Effective mass along ∇x from the ground state's density, in a tetragonal lattice with space group P4̄c2

In the infinite continuum, H = −∇² + (∇²√ρ)/√ρ has ground state √ρ, where

ρ = 1 − 0.3 C₁ + 0.2 C₂ − 0.3 C₃
C₁ = cos x + cos y
C₂ = cos x sin 2z − cos y sin 2z
C₃ = sin x sin y sin z

The coordinates are the phases of the reciprocal basis vectors, in which ∇² = ∂x² + ∂y² + 0.25∂z². For small k along ∇x the lowest band is φ|k|². Bound φ = m/m*, which is also a mean-field condensate's superfluid fraction at this density.

Bounds are rounded outwards (lower ones down, upper ones up). Percentages come from the printed numbers.

For periodic u, the state √ρ exp(iκ(x + u)) has energy κ²J, where J = ⟨ρ|∇(x + u)|²⟩ is a mean over the cell. The best u is exact to order κ², so φ = min J. Subdividing the cell proves 0.39 ≤ ρ ≤ 1.61, so φ ≥ 0.39. By Cauchy–Schwarz, any conserved current also gives a lower bound. A uniform one gives φ ≥ 1/⟨1/ρ⟩ ≥ 0.86, and straight streamlines (Leggett) the mean of each line's harmonic mean, φ ≥ 0.92. At fixed x, ρ averages to 1 − 0.3 cos x, so the best u(x) gives the harmonic mean of that, φ ≤ 0.954.

Any u has a residual r = ∇·ρ∇(x + u), and correcting it would lower J by exactly ⟨r (−∇·ρ∇)⁻¹ r⟩. Replacing ρ there by its extremes puts the minimum between J − R/0.39 and J − R/1.61, where R = ⟨r (−∇²)⁻¹ r⟩. These 21 waves are needed, with −∇²f = tf:

wave | t | mean square
f₁ = sin x | 1 | 1/2
f₂ = sin x sin 2z | 2 | 1/4
f₃ = cos x sin y sin z | 2.25 | 1/8
f₄ = sin y sin z | 1.25 | 1/4
f₅ = sin y cos z | 1.25 | 1/4
f₆ = sin x cos y | 2 | 1/4
f₇ = sin x cos y sin 2z | 3 | 1/8
f₈ = sin y cos 3z | 3.25 | 1/4
f₉ = sin 2x | 4 | 1/2
f₁₀ = sin 2x sin 2z | 5 | 1/4
f₁₁ = sin 2x cos 2z | 5 | 1/4
f₁₂ = cos 2x sin y sin z | 5.25 | 1/8
f₁₃ = cos 2x sin y cos z | 5.25 | 1/8
f₁₄ = cos x sin 2y sin z | 5.25 | 1/8
f₁₅ = cos x sin 2y cos z | 5.25 | 1/8
f₁₆ = sin x cos y cos 4z | 6 | 1/8
f₁₇ = cos 2x sin y cos 3z | 7.25 | 1/8
f₁₈ = cos x sin 2y cos 3z | 7.25 | 1/8
f₁₉ = sin 2x cos 2y | 8 | 1/4
f₂₀ = sin 2x cos 4z | 8 | 1/4
f₂₁ = sin 2x cos 2y cos 2z | 9 | 1/8

∇x·∇C₁ = −f₁, ∇x·∇C₂ = −f₂ and ∇x·∇C₃ = f₃. So u = 0 has r = 0.3 f₁ − 0.2 f₂ − 0.3 f₃ and R = 0.3²×(1/2)/1 + 0.2²×(1/4)/2 + 0.3²×(1/8)/2.25 ≈ 0.05500, giving 0.858 ≤ φ ≤ 0.966, which gains nothing from below. Next vary u in f₁, f₂ and f₃.

−∇·(C₁∇f₁) = f₆ + f₉
−∇·(C₂∇f₁) = −f₇ + f₁₀
−∇·(C₃∇f₁) = −f₁₂
−∇·(C₁∇f₂) = 2 f₇ + (3/2) f₁₀
−∇·(C₂∇f₂) = −(1/2) f₆ + (1/2) f₉ + (3/2) f₁₆ − f₂₀
−∇·(C₃∇f₂) = (1/8) f₅ − (3/8) f₈ − (5/8) f₁₃ + (7/8) f₁₇
−∇·(C₁∇f₃) = (5/8) f₄ + (13/8) f₁₂ + (13/8) f₁₄
−∇·(C₂∇f₃) = (3/16) f₅ − (7/16) f₈ + (11/16) f₁₃ − (11/16) f₁₅ − (15/16) f₁₇ + (15/16) f₁₈
−∇·(C₃∇f₃) = (1/4) f₉ − (5/16) f₁₁ − (1/2) f₁₉ + (9/16) f₂₁

With coefficients c₁, c₂ and c₃, J = 1 − 0.3 c₁ + 0.1 c₂ + 0.075 c₃ + 0.5 c₁² + 0.5 c₂² + 0.28125 c₃². Near its minimum, u = 0.3 f₁ − 0.1 f₂ − 0.13 f₃ has J ≈ 0.94500 and
r = −0.0075 f₃ − 0.024375 f₄ + 0.001125 f₅ + 0.08 f₆ − 0.000125 f₈ + 0.09025 f₉ − 0.105 f₁₀ + 0.0121875 f₁₁ − 0.153375 f₁₂ + 0.036625 f₁₃ − 0.063375 f₁₄ − 0.017875 f₁₅ + 0.03 f₁₆ − 0.050625 f₁₇ + 0.024375 f₁₈ + 0.0195 f₁₉ − 0.02 f₂₀ − 0.0219375 f₂₁.
Then R ≈ 0.00330 (its largest parts being 31% from f₉, 24% from f₆ and 17% from f₁₂), so 0.9365 ≤ φ ≤ 0.9430. The best u has the symmetry of ∇x·∇ρ, and all such waves up to a cutoff give:

symmetrized waves in u | J ≤ | φ ≥ | φ ≤ | width/(1 − φ) | time
8 with t ≤ 2.25 | 0.9441 | 0.9376 | 0.9425 | 8.3% | 1 ms
23 with t ≤ 5 | 0.9423 | 0.9397 | 0.9417 | 3.4% | 1 ms
55 with t ≤ 9 | 0.94127 | 0.94091 | 0.94119 | 0.48% | 5 ms
123 with t ≤ 15.25 | 0.941121 | 0.941084 | 0.941112 | 0.048% | 2 ms
280 with t ≤ 26 | 0.9411043 | 0.9411018 | 0.9411037 | 0.0032% | 9 ms
454 with t ≤ 36.25 | 0.94110320 | 0.94110293 | 0.94110314 | 0.00036% | 30 ms

So 1.06258278 ≤ m*/m ≤ 1.06258303. Second order in ρ − 1 gives 1 − 0.05500, which is provably too high, by about 6.6% of 1 − φ. Along ∇z, φ lies in [0.9882, 0.9883], so that direction is lighter.

Changing the modulation gives:

ρ | second order | certified φ
1 − 0.15 C₁ + 0.1 C₂ − 0.15 C₃ | 0.9863 | [0.9860, 0.9861]
1 + 0.2 C₂ − 0.3 C₃ | 0.9900 | [0.9898, 0.9899]
1 − 0.3 C₁ − 0.3 C₃ | 0.9500 | [0.9469, 0.9470]
1 − 0.3 C₁ + 0.2 C₂ | 0.9500 | [0.9469, 0.9470]